Four particles on a line with contact forces, of masses 1, 1, 9 and 9

In the 1D continuum (ħ = 1), four particles with masses 1, 1, 9 and 9 have
H = p₁²/2 + p₂²/2 + p₃²/18 + p₄²/18 − 3δ(x₁₃) − 3δ(x₁₄) − 3δ(x₂₃) − 3δ(x₂₄) + δ(x₃₄).
E is the bottom of the spectrum at zero total momentum, with no exchange symmetry imposed. Here xᵢⱼ = xᵢ − xⱼ.

Final and intermediate bounds are rounded outwards (lower ones down, upper ones up). Percentage gaps come from the printed bounds.

1. Pairs. If the momentum k is conjugate to a separation x, the lowest level of ak² − gδ(x) is −g²/(4a). A sum of such terms is at least the sum of their minima, and repulsions can be dropped. If each particle splits its kinetic energy equally among its attractive pairs, they get a = 5/18, 5/18, 5/18, 5/18, and E ≥ −(4·9/(5/18))/4 = −32.4.

2. Local energy. The kinks of ψ = exp(−0.9(3|x₁₃| + 3|x₁₄| + 3|x₂₃| + 3|x₂₄| − 5|x₃₄|)) cancel every δ. With the particles in a given order, ψ decays along each gap at a rate that sums the coefficients across it. Let Q = Σ (change of rate at a particle)²/(its mass). With rates in units of 0.9, Hψ/ψ = −0.405Q. Up to symmetry, with relative multiplicities marked ×, the orders are
1234 (×2): rates 6, 12, 1; Q = 6² + 6² + 11²/9 + 1²/9 = 770/9
1324 (×2): rates 6, 1, 1; Q = 6² + 5²/9 + 1²/9 = 350/9
1342: rates 6, 1, 6; Q = 6² + 5²/9 + 5²/9 + 6² = 698/9
3124: rates 1, 1, 1; Q = 1²/9 + 1²/9 = 2/9
By Barta's inequality the worst order, 1234, gives E ≥ −0.405·(770/9) = −34.65.

3. The same ψ as a trial state. An order's weight is its relative multiplicity (1 unless marked) over the product of its rates:
Σ weights = 2/72 + 2/6 + 1/36 + 1 = 25/18 ≤ 1.3889,
Σ weights·Q = (1540/9)/72 + (700/9)/6 + (698/9)/36 + (2/9) = 1435/81 ≥ 17.716,
so E ≤ −0.405·17.716/1.3889 = −8343/1615 ≤ −5.165.

Result: −32.4 ≤ E ≤ −5.165. Relative to the trial state's total binding, 5.165, the gaps are 527% (equal shares) and 571% (local energy). Orders equivalent to 1234 hold 2.0% of ψ², and those equivalent to 3124, with the largest weight, hold 72.0%.

The same argument bounds each pair of fragments. Their largest Q (0 for one without attraction) add up to one of these values, each shown for one split:
234 and 1: 6² + 8²/9 + 2²/9 = 392/9
124 and 3: 3² + 3² + 6²/9 = 22
34 and 12: 0
24 and 13: 3² + 3²/9 + 3² + 3²/9 = 20
So the break-up threshold is at least −0.405·(392/9) = −17.64, which is too low for −5.165 to prove binding.

Second case. Four particles with masses 9, 9, 1 and 1 have
H = p₁²/18 + p₂²/18 + p₃²/2 + p₄²/2 − δ(x₁₂) − δ(x₁₃) − δ(x₁₄) − δ(x₂₃) − δ(x₂₄) − 2δ(x₃₄).

1. Pairs. If each particle splits its kinetic energy equally among its pairs, they get a = 1/27, 5/27, 5/27, 5/27, 5/27, 1/3, and E ≥ −(1/(1/27) + 4/(5/27) + 4/(1/3))/4 = −15.15.

2. Local energy. The kinks of ψ = exp(−0.1(45|x₁₂| + 9|x₁₃| + 9|x₁₄| + 9|x₂₃| + 9|x₂₄| + 10|x₃₄|)) cancel every δ. With rates in units of 0.1, Hψ/ψ = −0.005Q. Up to symmetry, with relative multiplicities marked ×, the orders are
1234 (×2): rates 63, 36, 28; Q = 63²/9 + 27²/9 + 8² + 28² = 1370
1324 (×2): rates 63, 73, 28; Q = 63²/9 + 10² + 45²/9 + 28² = 1550
1342: rates 63, 73, 63; Q = 63²/9 + 10² + 10² + 63²/9 = 1082
3124: rates 28, 73, 28; Q = 28² + 45²/9 + 45²/9 + 28² = 2018
By Barta's inequality the worst order, 3124, gives E ≥ −0.005·2018 = −10.09.

3. The same ψ as a trial state.
Σ weights = 2/63504 + 2/128772 + 1/289737 + 1/57232 = 5/73584 ≤ 0.000067950,
Σ weights·Q = 2740/63504 + 3100/128772 + 1082/289737 + 2018/57232 ≥ 0.10621,
so E ≤ −0.005·0.10621/0.000067950 ≤ −7.815.

Result: −10.09 ≤ E ≤ −7.815. Relative to the trial state's total binding, 7.815, the gaps are 93.9% (equal shares) and 29.1% (local energy). Orders equivalent to 3124 hold 25.7% of ψ², and those equivalent to 1234, with the largest weight, hold 46.3%.

The same argument bounds each pair of fragments. Their largest Q add up to one of these values, each shown for one split:
234 and 1: 19² + 19² = 722
124 and 3: 54²/9 + 36²/9 + 18² = 792
34 and 12: 10² + 10² + 45²/9 + 45²/9 = 650
24 and 13: 9²/9 + 9² + 9²/9 + 9² = 180
So the break-up threshold is at least −0.005·792 = −3.96, and the cluster is bound by at least 3.855.